The Neumann gap of a decomino

· A · · ·
· B · · ·
C D E F G
H · · I ·
· · · J ·

With ∂ψ/∂n = 0 on the boundary of these 10 unit squares, the continuum −∇² has λ₁ = 0. Bound λ₂. Does the Payne–Weinberger bound for convex regions survive?

Bounds are rounded outwards (lower ones down, upper ones up). Widths and ratios come from the printed bounds.

Let m be the mean of ψ on a square. Over adjacent pairs, Σ(m − m′)² ≤ ∫|∇ψ|², and the variance within the squares is at most ∫|∇ψ|²/π². Adding the variances between and within them gives 1/λ₂ ≤ 1/a + 1/π², where a is the gap of the squares' graph Laplacian.

The graph is a tree. Join every pair of squares by its path. By Cauchy–Schwarz, 10/a is at most the largest total length of the paths through one link.

link | smaller side | sizes | each side's summed distances to it | total length
DE | ABCDH | 5, 5 | 6, 8 | 5×5 + 5×6 + 5×8 = 95
EF | FGIJ | 4, 6 | 4, 11 | 4×6 + 6×4 + 4×11 = 92
FI | IJ | 2, 8 | 1, 18 | 2×8 + 8×1 + 2×18 = 60
BD | AB | 2, 8 | 1, 16 | 2×8 + 8×1 + 2×16 = 56
CD | CH | 2, 8 | 1, 16 | 2×8 + 8×1 + 2×16 = 56
IJ | J | 1, 9 | 0, 26 | 9 + 26 = 35
AB | A | 1, 9 | 0, 24 | 9 + 24 = 33
CH | H | 1, 9 | 0, 24 | 9 + 24 = 33
FG | G | 1, 9 | 0, 20 | 9 + 20 = 29

So a ≥ 2/19 and λ₂ ≥ 0.104. The Laplacian has the diagonal (1, 2, 2, 3, 2, 3, 1, 1, 2, 1). With 0.156 taken off it, the pivots are 0.844, 0.659, 1.84, 0.785, 0.570, 1.09, −0.075, 14.3, 1.19, 0.00041. Only G's is negative, so a > 0.156 and λ₂ ≥ 0.153. From above, try a bilinear ψ with these corner values:

  · −18 −18   ·   ·   ·
  · −16 −16   ·   ·   ·
−17 −14  −8   8  17  19
−18 −16  −4  12  18  19
−19 −19   ·  22  21   ·
  ·   ·   ·  24  24   ·

Summed from A to J, ∫|∇ψ|² = (24 + 240 + 52 + 528 + 1632 + 384 + 16 + 34 + 340 + 40)/6 = 1645/3, ∫ψ² = (10416 + 6672 + 9532 + 4224 + 960 + 6996 + 11998 + 11680 + 12148 + 18652)/36 = 46639/18 and ∫ψ = −1/4. Without its mean, ψ gives λ₂ ≤ 0.212. On triangles of diameter h, Crouzeix–Raviart elements with Liu's correction, and conforming linear ones, give these lower and upper bounds:

h | edges | lower | upper | width/upper | time
1 | 71 | 0.168 | 0.214 | 21% | 10 ms
1/2 | 262 | 0.180 | 0.198 | 9.1% | 20 ms
1/4 | 1004 | 0.1851 | 0.1921 | 3.6% | 40 ms
1/8 | 3928 | 0.1871 | 0.1899 | 1.5% | 0.2 s (also bounding λ₃ to λ₆)

The farthest corners are 3 apart across and 5 in height. For a convex region, Payne and Weinberger would give λ₂ ≥ π²/34 = 0.290. Here that is false: it is 1.53 times the upper bound 0.1899, and the bilinear trial state already refutes it.